Choosing N-representability conditions beyond P, Q and G: 8 electrons in 8 orbitals of [H₂N···H···SiH₃]⁻ with H1 1.24 Å from N and 1.69 Å from Si

The reacting complex [H₂N···H···SiH₃]⁻, with H1 1.24 Å from N and 1.69 Å from Si, in a straight line. Bond lengths in Å: Si–H6, Si–H7, Si–H8 1.46. We keep 8 electrons in 8 localized RHF/cc-pVDZ orbitals, and freeze the other 20. Filled in the mean field: 1 = σ(Si–H6), 2 = σ(Si–H7), 3 = σ(Si–H8), 4 = σ(H1–Si). Empty: 5 = σ*(Si–H6), 6 = σ*(Si–H7), 7 = σ*(Si–H8), 8 = σ*(N–H1–Si).

H = Σ h_pq E_pq + ½ Σ (pq|rs)(E_pq E_rs − δ_qr E_ps), where E_pq = a_p†a_q + b_p†b_q, and a and b annihilate up and down electrons. Our bounds are for this finite model, defined by these rounded integrals, with h_pq = h_qp, (pq|rs) = (qp|rs) = (rs|pq) and all others zero. Repulsion integrals under 15 were replaced by their mean field. All energies are in millihartree.
h11 = −2530, h22 = −2532, h33 = −2531, h44 = −2335, h55 = −1970, h66 = −1969, h77 = −1970, h88 = −1273, h12 = −58, h13 = −58, h14 = −108, h15 = −149, h16 = −61, h17 = −61, h18 = −34, h23 = −58, h24 = −95, h25 = −61, h26 = −148, h27 = −61, h28 = −34, h34 = −109, h35 = −61, h36 = −61, h37 = −149, h38 = −34, h45 = −73, h46 = −72, h47 = −73, h48 = −243, h56 = −23, h57 = −20, h58 = 11, h67 = −22, h68 = 11, h78 = 11
(11|11) = 578, (11|22) = 264, (11|33) = 264, (11|44) = 284, (11|55) = 476, (11|66) = 295, (11|77) = 295, (11|88) = 228, (22|22) = 579, (22|33) = 264, (22|44) = 284, (22|55) = 295, (22|66) = 475, (22|77) = 295, (22|88) = 228, (33|33) = 578, (33|44) = 284, (33|55) = 295, (33|66) = 295, (33|77) = 476, (33|88) = 228, (44|44) = 457, (44|55) = 313, (44|66) = 314, (44|77) = 314, (44|88) = 405, (55|55) = 445, (55|66) = 315, (55|77) = 315, (55|88) = 250, (66|66) = 442, (66|77) = 315, (66|88) = 251, (77|77) = 445, (77|88) = 250, (88|88) = 584
(15|15) = 108, (16|16) = 16, (17|17) = 16, (25|25) = 16, (26|26) = 108, (27|27) = 16, (35|35) = 16, (36|36) = 16, (37|37) = 108, (45|45) = 26, (46|46) = 26, (47|47) = 26, (48|48) = 71, (56|56) = 22, (57|57) = 22, (67|67) = 22
(11|14) = 18, (11|15) = −92, (11|25) = 30, (11|26) = 41, (11|35) = 30, (11|37) = 41, (11|45) = 37, (11|48) = 41, (11|56) = 24, (11|57) = 24, (11|67) = −16, (22|15) = 41, (22|16) = 30, (22|24) = 18, (22|26) = −92, (22|36) = 30, (22|37) = 41, (22|46) = 36, (22|48) = 41, (22|56) = 25, (22|57) = −16, (22|67) = 25, (33|15) = 41, (33|17) = 30, (33|26) = 41, (33|27) = 30, (33|34) = 18, (33|37) = −92, (33|47) = 37, (33|48) = 41, (33|56) = −16, (33|57) = 24, (33|67) = 24, (44|14) = 15, (44|15) = 39, (44|18) = 17, (44|26) = 39, (44|28) = 17, (44|34) = 15, (44|37) = 39, (44|38) = 17, (44|56) = −18, (44|57) = −18, (44|67) = −18, (55|15) = −59, (55|25) = 18, (55|26) = 39, (55|35) = 18, (55|37) = 39, (55|45) = 21, (55|48) = 40, (66|15) = 39, (66|16) = 18, (66|26) = −58, (66|36) = 18, (66|37) = 39, (66|46) = 20, (66|48) = 39, (77|15) = 39, (77|17) = 18, (77|26) = 39, (77|27) = 18, (77|37) = −59, (77|47) = 21, (77|48) = 40, (88|15) = 28, (88|18) = 19, (88|26) = 27, (88|28) = 20, (88|37) = 27, (88|38) = 19, (88|48) = −114

How cheaply can we bound the energy E of the lowest singlet to within 0.3? The variational 2-RDM (two-electron reduced density matrix) lower bound, or bootstrap, is a semidefinite program. Its unknowns are the one- and two-body moments (expectation values), and it minimizes ⟨H⟩ under conditions that the true state meets. The moments that it finds, the minimizer, need not be those of any state. They can be taken real, and averaged over spin rotations. We start with the sum rules ⟨N⟩ = 8, ⟨E_pq N⟩ = 8⟨E_pq⟩ and ⟨S²⟩ = 0, and with ⟨O†O⟩ ≥ 0 for every O that removes two electrons (the P condition), adds two (Q) or moves one (G). At each step we try further conditions, going on to larger ones, up to a limit, if none gains much. We shortlist them by their results, and from that list keep the cheapest that meets the target, or else the cheapest that gains at least nine tenths as much as the best.

For orbital 1, say, α1 = a1†a1, β1 = b1†b1, α1′ = 1 − α1, n1 = E11, m1 = 2 − n1, S1 is its spin, and z1, s1 and d1 project on zero, single and double occupation. A configuration lists the number of electrons in each orbital. The upper bound comes from a trial state, here the lowest singlet eigenvector, at −11122.650. Its main configurations, with their weights rounded down, are 22220000 97.1%, 02222000 0.77%, 22020020 0.76%, 20220200 0.76%, 22200002 0.21%, 22200020 0.04%. Numbers are computed in floating point unless they are called proved. Proved bounds are rounded outwards. Unproved energies and gains can be off by 1 in their last digit, as we round them so that they add up. Working uses the printed numbers, an expectation value given without working uses the unrounded moments, and a 0 may be a small number rounded.

Step 1. P, Q and G give −11125.286, which leaves a gap of 2.636. We show a few of the moments, rounded, in units of 10⁻⁴. We mostly pick ones that differ a lot from the trial state's, or that a test below depends on.
moment | meaning | trial state | minimizer
m1n5 | holes in σ(Si–H6) times electrons in σ*(Si–H6) | 320 | 364
m2n5 | holes in σ(Si–H7) times electrons in σ*(Si–H6) | 7 | 149
n5n6 | electrons in σ*(Si–H6) times electrons in σ*(Si–H7) | 4 | 163
n5n7 | electrons in σ*(Si–H6) times electrons in σ*(Si–H8) | 4 | 162
E62² | a pair from σ(Si–H7) to σ*(Si–H7) | −1758 | −1847
E73² | a pair from σ(Si–H8) to σ*(Si–H8) | −1758 | −1847
E75m2 | an electron from σ*(Si–H6) to σ*(Si–H8), times holes in σ(Si–H7) | 0 | −82
Against the trial state, the minimizer changes the terms of H that move no electrons by +5.51. Among the others, it saves most on moving a pair from σ(Si–H7) to σ*(Si–H7) (−0.96), then a pair from σ(Si–H8) to σ*(Si–H8) (−0.96), then a pair from σ(Si–H6) to σ*(Si–H6) (−0.92).
With K = n5 + n6 + n7 + n8 electrons excited, ⟨K(K − 1)⟩/⟨K⟩ would be 1 for double excitations alone. It is 1.03 in the trial state and 3.08 in the minimizer, whose excitations come in larger bunches.

Erdahl's T1 condition is ⟨O†O + OO†⟩ ≥ 0 for any sum O of products of three annihilators. The three-body terms cancel. T2 is like T1, but for products of a creator followed by two annihilators. The negative eigenvalues of the whole T1 matrix, over spin orbitals, add up to −1804 in those units, with most weight on products of the orbitals 125 (4%), 237 (4%), 135 (4%) and 137 (4%). Those of T2 add up to −9116, led by 3†47 (1%), 2†46 (1%), 1†45 (1%) and 6†25 (1%).

To find the numbered tests, we scan thousands of simple inequalities at the minimizer, and pick a few that it breaks, favouring short ones with a large estimated gain. For contrast, we sometimes add one that it meets.

(1) This tests the amplitude for moving an electron from σ*(Si–H6) to σ*(Si–H7) with the T1 operators u = b2a5a6, v = b2a6a7 and w = b2a5a7, writing (u,v) for ⟨u†v + vu†⟩.
(u,u) = ⟨β2α5α6 + β2′α5′α6′⟩ = ⟨½ m2 − ¼ m2n5 − ¼ m2n6 + ¼ n5n6 − ⅓ S2·S5 − ⅓ S2·S6 + ⅓ S5·S6⟩ = ½(186) − ¼(149) − ¼(362) + ¼(163) − ⅓(0) − ⅓(0) + ⅓(0) = 6
(v,v) = ⟨β2α6α7 + β2′α6′α7′⟩ = ⟨½ m2 − ¼ m2n6 − ¼ m2n7 + ¼ n6n7 − ⅓ S2·S6 − ⅓ S2·S7 + ⅓ S6·S7⟩ = ½(186) − ¼(362) − ¼(148) + ¼(162) − ⅓(0) − ⅓(0) + ⅓(0) = 6
(w,w) = ⟨β2α5α7 + β2′α5′α7′⟩ = ⟨½ m2 − ¼ m2n5 − ¼ m2n7 + ¼ n5n7 − ⅓ S2·S5 − ⅓ S2·S7 + ⅓ S5·S7⟩ = ½(186) − ¼(149) − ¼(148) + ¼(162) − ⅓(0) − ⅓(0) + ⅓(0) ≈ 59
(u,v) = ⟨a7†a5β2′ − a7†a5α6⟩ = ⟨⅓ E75m2 − ⅙ E75n6 − ⅙ E72E25 + ⅙ E65E76⟩ = ⅓(−82) − ⅙(−73) − ⅙(−40) + ⅙(35) ≈ −2.7
(u,w) = ⟨−a7†a6β2′ + a7†a6α5⟩ = ⟨−⅓ E76m2 + ⅙ E76n5 + ⅙ E72E26 − ⅙ E56E75⟩ = −⅓(20) + ⅙(−71) + ⅙(10) − ⅙(34) = −22.5
(v,w) = ⟨−a6†a5β2′ + a6†a5α7⟩ = ⟨−⅓ E65m2 + ⅙ E65n7 + ⅙ E62E25 − ⅙ E75E67⟩ = −⅓(20) + ⅙(−72) + ⅙(10) − ⅙(34) ≈ −22.7
For O = 2u + 2v + w, (O,O) = 4(6) + 4(6) + 59 + 8(−2.7) + 4(−22.5) + 4(−22.7) ≈ −95, which is impossible. The trial state gives 65.

T2′ extends T2 by letting each of its two squares add its own single annihilators, on any of the same orbitals, to O.
(2) This tests the amplitude for moving a pair from σ*(Si–H6) to σ*(Si–H7) with the T2′ operators u = E65a1, v = E56a1 and w = m3a1.
(u,u) = ⟨n5 − ½ m1n5 + ½ m1n6 − ½ n5n6 − 2 S5·S6⟩ = 200 − ½(364) + ½(147) − ½(163) − 2(0) = 10
(v,v) = ⟨n6 + ½ m1n5 − ½ m1n6 − ½ n5n6 − 2 S5·S6⟩ = 199 + ½(364) − ½(147) − ½(163) − 2(0) = 226
(w,w) = ⟨m3 + 2 z3⟩ = 186 + 2(91) = 368
(u,v) = ⟨E65²⟩ = 71
(u,w) = ⟨E65m3⟩ = −81
(v,w) = ⟨E65m3⟩ = −81
For O = 7u − 2v + w, (O,O) = 49(10) + 4(226) + 368 − 28(71) + 14(−81) − 4(−81) = −1036, which is impossible. The trial state gives 1330. Mixing in 1036/2366 ≈ 44% of the trial state would repair it, so alone it can close at most that much of the gap.

Braces limit O to some orbitals. Three sets in braces give the orbitals for each of O's three factors. Doublet or quartet limits O to that spin. We can ask that a few orbitals have a positive reduced density matrix, with only the electron numbers and spins that the other orbitals can complete. Its higher moments are new unknowns, shared with any other condition on those orbitals.
A condition's cost is its number of Lagrange multipliers: one for an equation or inequality, and r(r + 1)/2 for each spin block with r rows, which makes 6304 for P, Q and G. Its least eigenvalue is that of its matrix at the current minimizer, in the moments' units, with a row for each distinct product of operators. Its gain is the rise in the bound when we add it and solve again. A density matrix has a row for each allowed state. Higher moments are chosen to make the least eigenvalue as large as possible, even where kept conditions share them.
To search for good orbitals for a type of condition, we estimate the gains of many choices, solve with up to three of the most promising, and list the best. Other candidates may just take the orbitals of a numbered test. In all we solve with 12 conditions, and list 8.
condition | cost | least eigenvalue | gain
(2) alone | 1 | – | 0.021
(2) with any coefficients | 6 | −19 | 0.022
T1 on {2}{5,7}{6,7} | 34 | −12 | 0.048
density matrices of {1,5,6}, {2,4,6}, {2,4,8} and {5,6,7} | 420 | −3.0 | 0.681
T1 on {1,2,5,6,7} | 875 | −28 | 0.638
density matrix of {2,5,6,7} | 945 | −1.5 | 0.894
quartet T2 on {2,3,5,6,7}†{1,5,6,7}{3,5,6,7} | 1275 | −30 | 0.921
T2′ on {5,6,7}†{2,5,6}{2,5,7} | 1446 | −39 | 0.526
We keep the density matrix of {2,5,6,7}, and the gap falls to 1.742.

Step 2.
moment | meaning | trial state | minimizer
m2n8 | holes in σ(Si–H7) times electrons in σ*(N–H1–Si) | 1 | 81
m3n5 | holes in σ(Si–H8) times electrons in σ*(Si–H6) | 7 | 196
n5n7 | electrons in σ*(Si–H6) times electrons in σ*(Si–H8) | 4 | 205
E84² | a pair from σ(H1–Si) to σ*(N–H1–Si) | −939 | −1032
E75m4 | an electron from σ*(Si–H6) to σ*(Si–H8), times holes in σ(H1–Si) | −2 | −67
⟨K(K − 1)⟩/⟨K⟩ is 2.51, against 1.03 in the trial state.

The negative eigenvalues of T1 add up to −1322, led by 248 (6%), 156 (5%), 367 (5%) and 238 (4%). Those of T2 add up to −6449, led by 5†17 (2%), 7†35 (2%), 1†35 (2%) and 3†17 (2%).

(3) This tests the amplitude for moving a pair from σ*(Si–H6) to σ*(Si–H8) with the T2′ operators u = E75a1, v = E57a1 and w = m4a1.
(u,u) = ⟨n5 − ½ m1n5 + ½ m1n7 − ½ n5n7 − 2 S5·S7⟩ = 190 − ½(348) + ½(196) − ½(205) − 2(0) = 11.5
(v,v) = ⟨n7 + ½ m1n5 − ½ m1n7 − ½ n5n7 − 2 S5·S7⟩ = 189 + ½(348) − ½(196) − ½(205) − 2(0) = 162.5
(w,w) = ⟨m4 + 2 z4⟩ = 99 + 2(45) = 189
(u,v) = ⟨E75²⟩ = 70
(u,w) = ⟨E75m4⟩ = −67
(v,w) = ⟨E75m4⟩ = −67
For O = 4u − v + w, (O,O) = 16(11.5) + 162.5 + 189 − 8(70) + 8(−67) − 2(−67) = −426.5, which is impossible. The trial state gives 409. So alone it can close at most 426.5/835.5 ≈ 51% of the gap.

(4) An odd number of electrons in σ(Si–H7), σ(H1–Si) and σ*(N–H1–Si) leaves a net spin. With Y = m2 + m4 − n8 − 1 and T = S2 + S4 + S8, Y + 2Tz is odd, so its square is at least 1, and averaging over rotations gives 3Y² + 4T² ≥ 3.
⟨Y²⟩ = ⟨1 − m2 − m4 + 3 n8 + 2 z2 + 2 z4 + 2 d8 + 2 m2m4 − 2 m2n8 − 2 m4n8⟩ = 10000 − 175 − 99 + 3(60) + 2(84) + 2(45) + 2(27) + 2(51) − 2(81) − 2(116) = 9926
⟨T²⟩ = ⟨¾ s2 + ¾ s4 + ¾ s8 + 2 S2·S4 + 2 S2·S8 + 2 S4·S8⟩ = ¾(6) + ¾(9) + ¾(6) + 2(−2) + 2(−1) + 2(−2) = 5.75
⟨3Y² + 4T² − 3⟩ = 3(9926) + 4(5.75) − 30000 = −199, which is impossible. The trial state gives 5.8.

We solve with 14 conditions, and list 10.
condition | cost | least eigenvalue | gain
(4) alone | 1 | – | 0.036
(3) alone | 1 | – | 0.049
(3) with any coefficients | 6 | −24 | 0.052
(4) for every choice of orbitals | 56 | – | 0.036
density matrices of {1,3,5}, {1,3,7}, {1,5,7} and {3,5,7} | 420 | −4.8 | 0.363
quartet T2 on {2,4,5,6,7}†{1,5,7}{3,5,7} | 465 | −13 | 0.278
T1 on {1,3,4,5,7} | 875 | −24 | 0.510
density matrix of {3,4,5,7} | 945 | −1.4 | 0.480
quartet T2 on {2,3,5,6,7}†{1,5,6,7}{3,5,6,7} | 1275 | −23 | 0.388
T2′ on {1,3,5,7}†{5,7}{1,3,5} | 1588 | −45 | 0.300
We keep T1 on {1,3,4,5,7}, and the gap falls to 1.232.

Step 3.
moment | meaning | trial state | minimizer
d6 | σ*(Si–H7) doubly occupied | 86 | 93
m2n8 | holes in σ(Si–H7) times electrons in σ*(N–H1–Si) | 1 | 76
n5n7 | electrons in σ*(Si–H6) times electrons in σ*(Si–H8) | 4 | 88
n6n8 | electrons in σ*(Si–H7) times electrons in σ*(N–H1–Si) | 1 | 83
E84² | a pair from σ(H1–Si) to σ*(N–H1–Si) | −939 | −1026
⟨K(K − 1)⟩/⟨K⟩ is 1.97, against 1.03 in the trial state.

The negative eigenvalues of T1 add up to −704, led by 248 (14%), 367 (11%), 156 (11%) and 126 (4%). Those of T2 add up to −3143, led by 6†28 (4%), 6†48 (4%), 2†15 (3%) and 2†37 (3%).

(5) An odd number of electrons in σ(Si–H7), σ(H1–Si) and σ*(N–H1–Si) leaves a net spin. With Y = m2 + m4 − n8 − 1 and T = S2 + S4 − 2 S6 + S8, Y + 2Tz is odd, so 3Y² + 4T² ≥ 3.
⟨Y²⟩ = ⟨1 − m2 − m4 + 3 n8 + 2 z2 + 2 z4 + 2 d8 + 2 m2m4 − 2 m2n8 − 2 m4n8⟩ = 10000 − 176 − 95 + 3(59) + 2(85) + 2(43) + 2(27) + 2(34) − 2(76) − 2(114) = 9904
⟨T²⟩ = ⟨¾ s2 + ¾ s4 + 3 s6 + ¾ s8 + 2 S2·S4 − 4 S2·S6 + 2 S2·S8 − 4 S4·S6 + 2 S4·S8 − 4 S6·S8⟩ = ¾(6) + ¾(9) + 3(3) + ¾(5) + 2(−2) − 4(0) + 2(−1) − 4(0) + 2(−2) − 4(0) = 14
⟨3Y² + 4T² − 3⟩ = 3(9904) + 4(14) − 30000 = −232, which is impossible. The trial state gives 21.7.

(6) This tests the amplitude for moving an electron from σ(H1–Si) to σ*(Si–H7) with the T1 operators u = a2a4a8 and v = a2a6a8.
(u,u) = ⟨α2α4α8 + α2′α4′α8′⟩ = ⟨½ n8 + ¼ m2m4 − ¼ m2n8 − ¼ m4n8 + ⅓ S2·S4 + ⅓ S2·S8 + ⅓ S4·S8⟩ = ½(59) + ¼(34) − ¼(76) − ¼(114) + ⅓(−2) + ⅓(−1) + ⅓(−2) ≈ −11.2, which is already impossible
(v,v) = ⟨α2α6α8 + α2′α6′α8′⟩ = ⟨½ m2 − ¼ m2n6 − ¼ m2n8 + ¼ n6n8 + ⅓ S2·S6 + ⅓ S2·S8 + ⅓ S6·S8⟩ = ½(176) − ¼(336) − ¼(76) + ¼(83) + ⅓(0) + ⅓(−1) + ⅓(0) ≈ 5.4
(u,v) = ⟨−a6†a4α2′ + a6†a4α8⟩ = ⟨−⅙ E64m2 + ⅙ E64n8 − ⅙ E62E24 − ⅙ E84E68⟩ = −⅙(15) + ⅙(1) − ⅙(9) − ⅙(−1) ≈ −3.7
For O = 3u + v, (O,O) = 9(−11.2) + 5.4 + 6(−3.7) ≈ −118, which is impossible. The trial state gives 4.

(7) X = m2 + m4 − 2 n8 takes integer values, so X² ≥ X.
⟨X⟩ = ⟨m2 + m4 − 2 n8⟩ = 176 + 95 − 2(59) = 153
⟨X²⟩ = ⟨m2 + m4 + 4 n8 + 2 z2 + 2 z4 + 8 d8 + 2 m2m4 − 4 m2n8 − 4 m4n8⟩ = 176 + 95 + 4(59) + 2(85) + 2(43) + 8(27) + 2(34) − 4(76) − 4(114) = 287
⟨½X(X − 1)⟩ = ½(287) − ½(153) = 67, so it holds. The trial state gives 165.

We solve with 12 conditions, and list 8.
condition | cost | least eigenvalue | gain
(6) with any coefficients | 3 | −12 | 0.088
T1 on {2}{8}{4,6} | 13 | −12 | 0.088
density matrices of {1,5,6}, {2,3,7}, {2,6,8} and {4,6,8} | 420 | −1.9 | 0.295
T1 on {1,3,5,6,7} | 875 | −12 | 0.182
density matrix of {2,4,6,8} | 945 | −0.68 | 0.286
density matrix of {3,4,5,7} | 945 | −0.38 | 0.136
quartet T2 on {1,2,3,6,8}†{2,4,6,8}{3,4,6,8} | 1275 | −18 | 0.249
T2′ on {2,4,6,8}†{6,8}{2,4,8} | 1588 | −16 | 0.176
We keep the density matrices of {1,5,6}, {2,3,7}, {2,6,8} and {4,6,8}, and the gap falls to 0.937.

Step 4.
moment | meaning | trial state | minimizer
m1n7 | holes in σ(Si–H6) times electrons in σ*(Si–H8) | 7 | 87
m3n6 | holes in σ(Si–H8) times electrons in σ*(Si–H7) | 7 | 36
n5n7 | electrons in σ*(Si–H6) times electrons in σ*(Si–H8) | 4 | 84
E84² | a pair from σ(H1–Si) to σ*(N–H1–Si) | −939 | −990
E76m3 | an electron from σ*(Si–H7) to σ*(Si–H8), times holes in σ(Si–H8) | 12 | 24
Against the trial state, the minimizer changes the terms of H that move no electrons by +2.55. Among the others, it saves most on moving a pair from σ(H1–Si) to σ*(N–H1–Si) (−0.36), then a pair from σ(Si–H8) to σ*(Si–H8) (−0.26), then a pair from σ(Si–H6) to σ*(Si–H6) (−0.24).
⟨K(K − 1)⟩/⟨K⟩ is 1.66, against 1.03 in the trial state.

The negative eigenvalues of T1 add up to −396, led by 156 (7%), 237 (6%), 236 (6%) and 367 (6%). Those of T2 add up to −1863, led by 2†15 (2%), 1†37 (2%), 1†26 (2%) and 7†37 (2%).

(8) This tests the amplitude for moving an electron from σ*(Si–H7) to σ*(Si–H8) with the T1 operators u = a2a3b6, v = a2a3b7, w = a2a6b6 and x = a2a5b5.
(u,u) = ⟨α2α3β6 + α2′α3′β6′⟩ = ⟨½ n6 + ¼ m2m3 − ¼ m2n6 − ¼ m3n6 + ⅓ S2·S3 − ⅓ S2·S6 − ⅓ S3·S6⟩ = 4
(v,v) = ⟨α2α3β7 + α2′α3′β7′⟩ = ⟨½ n7 + ¼ m2m3 − ¼ m2n7 − ¼ m3n7 + ⅓ S2·S3 − ⅓ S2·S7 − ⅓ S3·S7⟩ = 5
(w,w) = ⟨α2α6β6 + α2′α6′β6′⟩ = ⟨½ m2 + d6 − ½ m2n6⟩ = 12
(x,x) = ⟨α2α5β5 + α2′α5′β5′⟩ = ⟨½ m2 + d5 − ½ m2n5⟩ = 167
(u,v) = ⟨b7†b6 − b7†b6α2′ − b7†b6α3′⟩ = ⟨½ E76 − ⅓ E76m2 − ⅓ E76m3 + ⅙ E72E26 + ⅙ E73E36⟩ = −6
(u,w) = ⟨−a6†a3α2′ + a6†a3β6⟩ = ⟨½ E63n6 − ⅙ E63m2 − ⅙ E62E23⟩ = −5
(u,x) = ⟨a5†b5†b6a3⟩ = ⟨½ E53E56⟩ = 0
(v,w) = ⟨a6†b6†b7a3⟩ = ⟨½ E63E67⟩ = 0
(v,x) = ⟨a5†b5†b7a3⟩ = ⟨½ E53E57⟩ = 0
(w,x) = ⟨a6†b6†b5a5⟩ = ⟨½ E65²⟩ = 29
For O = 11u + 8v + 6w − x, (O,O) = 121(4) + 64(5) + 36(12) + 167 + 176(−6) + 132(−5) − 22(0) + 96(0) − 16(0) − 12(29) = −661, which is impossible. The trial state gives 1323. So alone it can close at most 661/1984 ≈ 33% of the gap.

We solve with 21 conditions, and list 12. From a long list like this one we also drop some at random, but never the best of all.
condition | cost | least eigenvalue | gain
(8) alone | 1 | – | 0.012
T1 on {2}{3,5,6}{5,6,7} | 126 | −5.7 | 0.027
density matrices of {1,3,5}, {2,4,6}, {3,4,8} and {3,6,7} | 420 | −0.85 | 0.147
T1 on {3,4,5,6,7} | 875 | −6.1 | 0.090
density matrix of {2,4,6,8} | 945 | −0.12 | 0.064
quartet T2 on {1,2,3,4,6}†{1,3,6,7}{2,3,6,7} | 1275 | −7.3 | 0.132
T2′ on {1,2,6,7}†{6,7}{2,3,6} | 1695 | −6.4 | 0.074
T1 on {2,3,4,5,6,7} | 2695 | −9.1 | 0.194
T2′ on {1,3,6,7} | 2928 | −14 | 0.090
T1 on {1,2,3,4,5,6,7} | 6958 | −10 | 0.485
quartet T2 on {1,2,3,4,6,7}†{1,3,4,5,6,7}{2,3,4,5,6,7} | 8001 | −9.5 | 0.369
T2′ on {1,2,3,4,6,7}†{2,3,6}{1,2,3,7} | 10263 | −10 | 0.199
We keep T1 on {1,2,3,4,5,6,7}, and the gap falls to 0.452.

Step 5.
moment | meaning | trial state | minimizer
m1n7 | holes in σ(Si–H6) times electrons in σ*(Si–H8) | 7 | 62
m2n8 | holes in σ(Si–H7) times electrons in σ*(N–H1–Si) | 1 | 13
m4n8 | holes in σ(H1–Si) times electrons in σ*(N–H1–Si) | 92 | 105
n5n7 | electrons in σ*(Si–H6) times electrons in σ*(Si–H8) | 4 | 59
E84² | a pair from σ(H1–Si) to σ*(N–H1–Si) | −939 | −981
⟨K(K − 1)⟩/⟨K⟩ is 1.51, against 1.03 in the trial state.

The negative eigenvalues of T1 add up to −184, led by 268 (11%), 158 (9%), 248 (8%) and 148 (6%). Those of T2 add up to −1021, led by 8†37 (3%), 8†15 (3%), 8†48 (2%) and 2†15 (2%).

(9) This tests the amplitude for moving an electron from σ(Si–H7) to σ(Si–H8) with the T1 operators u = a2a4a8, v = a1a4a8 and w = a3a4a8.
(u,u) = ⟨α2α4α8 + α2′α4′α8′⟩ = ⟨½ n8 + ¼ m2m4 − ¼ m2n8 − ¼ m4n8 + ⅓ S2·S4 + ⅓ S2·S8 + ⅓ S4·S8⟩ = ½(54) + ¼(15) − ¼(13) − ¼(105) + ⅓(−2) + ⅓(0) + ⅓(−2) ≈ −0.1, which is already impossible
(v,v) = ⟨α1α4α8 + α1′α4′α8′⟩ = ⟨½ n8 + ¼ m1m4 − ¼ m1n8 − ¼ m4n8 + ⅓ S1·S4 + ⅓ S1·S8 + ⅓ S4·S8⟩ = ½(54) + ¼(39) − ¼(28) − ¼(105) + ⅓(−2) + ⅓(0) + ⅓(−2) ≈ 2.2
(w,w) = ⟨α3α4α8 + α3′α4′α8′⟩ = ⟨½ n8 + ¼ m3m4 − ¼ m3n8 − ¼ m4n8 + ⅓ S3·S4 + ⅓ S3·S8 + ⅓ S4·S8⟩ = ½(54) + ¼(40) − ¼(24) − ¼(105) + ⅓(−2) + ⅓(0) + ⅓(−2) ≈ 3.4
(u,v) = ⟨−a2†a1α4′ + a2†a1α8⟩ = ⟨−⅙ E21m4 + ⅙ E21n8 − ⅙ E24E41 − ⅙ E81E28⟩ = −⅙(4) + ⅙(−2) − ⅙(1) − ⅙(2) = −1.5
(u,w) = ⟨−a3†a2α4′ + a3†a2α8⟩ = ⟨−⅙ E32m4 + ⅙ E32n8 − ⅙ E34E42 − ⅙ E82E38⟩ = −⅙(5) + ⅙(−5) − ⅙(2) − ⅙(4) ≈ −2.7
(v,w) = ⟨−a3†a1α4′ + a3†a1α8⟩ = ⟨−⅙ E31m4 + ⅙ E31n8 − ⅙ E34E41 − ⅙ E81E38⟩ = −⅙(11) + ⅙(2) − ⅙(6) − ⅙(−4) ≈ −1.8
For O = 2u + v + w, (O,O) = 4(−0.1) + 2.2 + 3.4 + 4(−1.5) + 4(−2.7) + 2(−1.8) = −15.2, which is impossible. The trial state gives 0.6.

We solve with 10 conditions, and list 8.
condition | cost | least eigenvalue | gain
(9) alone | 1 | – | 0.006
density matrix of {4,5,6,7} | 945 | −0.11 | 0.083
density matrices of {2,3,4,8} and {4,5,6,7} | 1890 | −0.14 | 0.121
T1 on {1,2,3,4,6,7,8} | 6958 | −9.2 | 0.045
quartet T2 on {1,2,3,4,6,7}†{1,3,4,5,6,7}{2,3,4,5,6,7} | 8001 | −3.7 | 0.121
quartet T2 on {2,3,4,5,6,7,8}†{1,3,4,5,7,8}{2,3,4,5,7,8} | 10878 | −6.7 | 0.144
all of T1 | 15792 | −11 | 0.152
quartet T2 | 25200 | −8.0 | 0.266
We keep all of T1, and the gap falls to 0.300.

These five additions cost 24990, and meet the target, to these digits. Leaving out each addition in turn would lose 0.148, 0.000, 0.007, 0.000 and 0.152. For comparison, P, Q and G would leave 0.483 with all of T1 at a cost of 15792, or 0.024 with all of T2′ at a cost of 164856.

For the conditions that we kept, the Lagrange multipliers write H as a constant plus terms with nonnegative expectation values (a sum-of-squares certificate, too long to print). Rounding them and the trial state, checking in exact arithmetic and rounding the result outwards proves −11122.951 ≤ E ≤ −11122.650. Strictly, that window is slightly wider than the target.
Evaluating the certificate in the trial state shows where the remaining gap is, rounded so as to add up: 0.013 in P, 0.030 in Q, 0.071 in G, 0.021 in the density matrix of {2,5,6,7}, 0.011 in the density matrices of {1,5,6}, {2,3,7}, {2,6,8} and {4,6,8} and 0.154 in all of T1. The other conditions have under 0.001 each.